A donor in a parabolic dot and a magnetic field

The confinement has ω_x = 0.1, ω_y = 0.1 and ω_z = 0.1, and B = 0.25 lies along z. In effective atomic units and without spin, H = ½(p + A)² + 0.005x² + 0.005y² + 0.005z² − 1/r, with A = (−0.125y, 0.125x, 0). Enclose E, the lowest level with L_z = m = 0 and odd parity under z → −z, in the 3D continuum.

Bounds, including intermediate ones, are rounded outwards (lower ones down, upper ones up), and each ε up to which W ≥ 0 is proved is rounded down. Gaps and percentages come from the printed numbers.

In this sector H = H₀ − 1/r with H₀ = ½p² + 0.0128125ρ² + 0.005z², where ρ² = x² + y². Its transverse frequency is 0.1601. Its spectrum in the sector starts at E₀ = 0.1601 + 1.5·0.1 ≈ 0.3101.

Dropping the harmonic terms leaves the Coulomb level n = 2, so E ≥ −1/8. By the diamagnetic inequality in the half-space z > 0, 0.335(p + A)² − 1/r ≥ −0.125/0.67. The rest of H is at least 0.1568, so E ≥ −0.0298. Giving 0.335p² to the attraction puts its level n = 2 at −0.125/0.67. Then H₀ − 0.335p² starts at 0.3101·√0.33 ≥ 0.1781. Together, E ≥ −0.0085. From above, the trial function r e^(−λr) with nℓ = 2p has ⟨H⟩ = 0.5λ² − 0.5λ + 0.0609375/λ², and λ = 0.77 gives E ≤ 0.0143.

To prove E ≥ ε, show that H − ε has no negative eigenvalue. For a share t of the kinetic energy, write H − ε = [t(p² + λ²)/2 − 1/r] + W. The bracket is diagonal in the Sturmians, which are Coulomb functions with the common exponent λ and ⟨1/r⟩ = 1. Its entries are tλn − 1, with n = radial nodes + ℓ + 1, so only the first few are negative. If W ≥ 0, then W ≥ WP(PWP)⁻¹PW for any projector P (Aronszajn), and with P on a few Sturmians that leaves a finite matrix. For one function φ, with w = ⟨s, Wφ⟩ on each Sturmian s, the determinant changes sign, so that one negative eigenvalue is lifted, if ⟨φ, Wφ⟩ + Σw²/(tλn − 1) < 0. Sturmians left out of a table have w = 0.

Take t = 0.524, λ = 0.9 and ε = 0.0015. Then H₀ − 0.262p² starts at 0.31008·√0.476 ≥ 0.21393. That is at least ε + tλ²/2 = 0.21372, so W ≥ 0. For the single Sturmian φ with nℓ = 2p,
  Wφ = [0.8568/r − 0.4065 + 0.0128125ρ² + 0.005z²]φ.
The table has each operator's element between s and φ at λ = 1. By scaling, w is their sum with the weights −0.4065/0.9 ≈ −0.451667, 0.0128125/0.9³ ≈ 0.0175754 and 0.005/0.9³ ≈ 0.00685871, plus 0.8568 for s = φ.
s (nℓ) | overlap | ρ² | z² | w | tλn − 1 | w²/(tλn − 1)
2p | 2 | 6 | 9 | 0.12065 | −0.0568 | −0.25628
3p | −1 | −9 | −27/2 | 0.20090 | 0.4148 | 0.097302
4p | 0 | 9√10/5 | 27√10/10 | 0.15860 | 0.8864 | 0.028378
4f | 0 | −12√10/5 | 12√10/5 | −0.081334 | 0.8864 | 0.0074630
5p | 0 | −3√5/5 | −9√5/10 | −0.037383 | 1.358 | 0.00103
5f | 0 | 6√5/5 | −6√5/5 | 0.028756 | 1.358 | 6.09e-4
The last column and ⟨φ, Wφ⟩ = 0.12065 add up to −8.5e-4 < 0. That lifts the bracket's only negative entry, so E ≥ 0.0015.

Now P takes all Sturmians with n ≤ N. The upper bound is Rayleigh–Ritz's in the same shells, with its own λ, and both are checked in interval arithmetic.
N | functions | λ | t | lower | upper | gap/binding | seconds, given λ
2 | 1 | 0.85 | 0.5627 | 0.0017 | 0.015 | 0.043 | 0.01
3 | 2 | 1.1 | 0.395 | 0.00193 | 0.0068 | 0.016 | 0.009
4 | 4 | 0.9 | 0.5227 | 0.002475 | 0.00322 | 0.0024 | 0.01
6 | 9 | 1 | 0.4534 | 0.0025383 | 0.002588 | 1.6e-4 | 0.01
8 | 16 | 1 | 0.4534 | 0.00254461 | 0.0025476 | 9.7e-6 | 0.02
11 | 30 | 1.5 | 0.2382 | 0.002545260 | 0.002545322 | 2.0e-7 | 0.02
With E₀ ≈ 0.3100781059, the binding energy obeys 0.307532783 ≤ E₀ − E ≤ 0.307532846, and relative gaps use its lower end. The earlier lower bounds fall short of the best upper one by 41% (free atom), 11% (diamagnetic inequality), 3.6% (shared kinetic energy) and 0.34% (one-function projection).

Perturbation theory from −1/8 adds 0.24375 at first order, and −0.6971 (ℓ = 1) and −0.0609375 (ℓ = 3) at second order. Its total, −0.639, is below the best lower bound by 209% of the binding energy.

At N = 6 and λ = 1, a small t leaves more Sturmians with tλn < 1, and a large t makes W ≥ 0 fail sooner:
t | 1/(tλ) | W ≥ 0 is proved up to ε = | lower
0.05 | 20.0 | 0.2772 | none found
0.1 | 10.0 | 0.2441 | none found
0.2 | 5.00 | 0.1773 | 0.00159
0.4534 | 2.21 | 0.00254 | 0.0025383
0.72 | 1.39 | −0.1960 | −0.196

The best Ritz function's moments (uncertified), with the first trial's in brackets, are ⟨1/r⟩ ≈ 0.366 (0.385), ⟨ρ²⟩ ≈ 4.21 (5.06) and ⟨z²⟩ ≈ 7.80 (7.59). The weights of ℓ = 1, 3 and 5 are 0.9940, 0.0059 and 4.5e-5.

Varying B:
B | E₀ | binding at least | at most
0.0875 | 0.2592 | 0.28857 | 0.28860
0.175 | 0.2829 | 0.29802 | 0.29806
0.25 | 0.3101 | 0.30753 | 0.30754
0.35 | 0.3516 | 0.31990 | 0.31991

The sector's lowest level of H + gρ² is concave in g, and its slope is the mean ⟨ρ²⟩. So the chords between lower bounds at ±g and E ≤ 0.002545322 enclose that mean.
g | lower at g | lower at −g | mean ≥ | ≤
0.004 | 0.018621332 | −0.015242923 | 4.01 | 4.45
0.0004 | 0.004220288 | 0.000853404 | 4.187 | 4.230
0.00004 | 0.002713511 | 0.002376838 | 4.2047 | 4.2121
The magnetic moment is −dE/dB = −0.0625⟨ρ²⟩, so it lies between −0.26326 and −0.26279.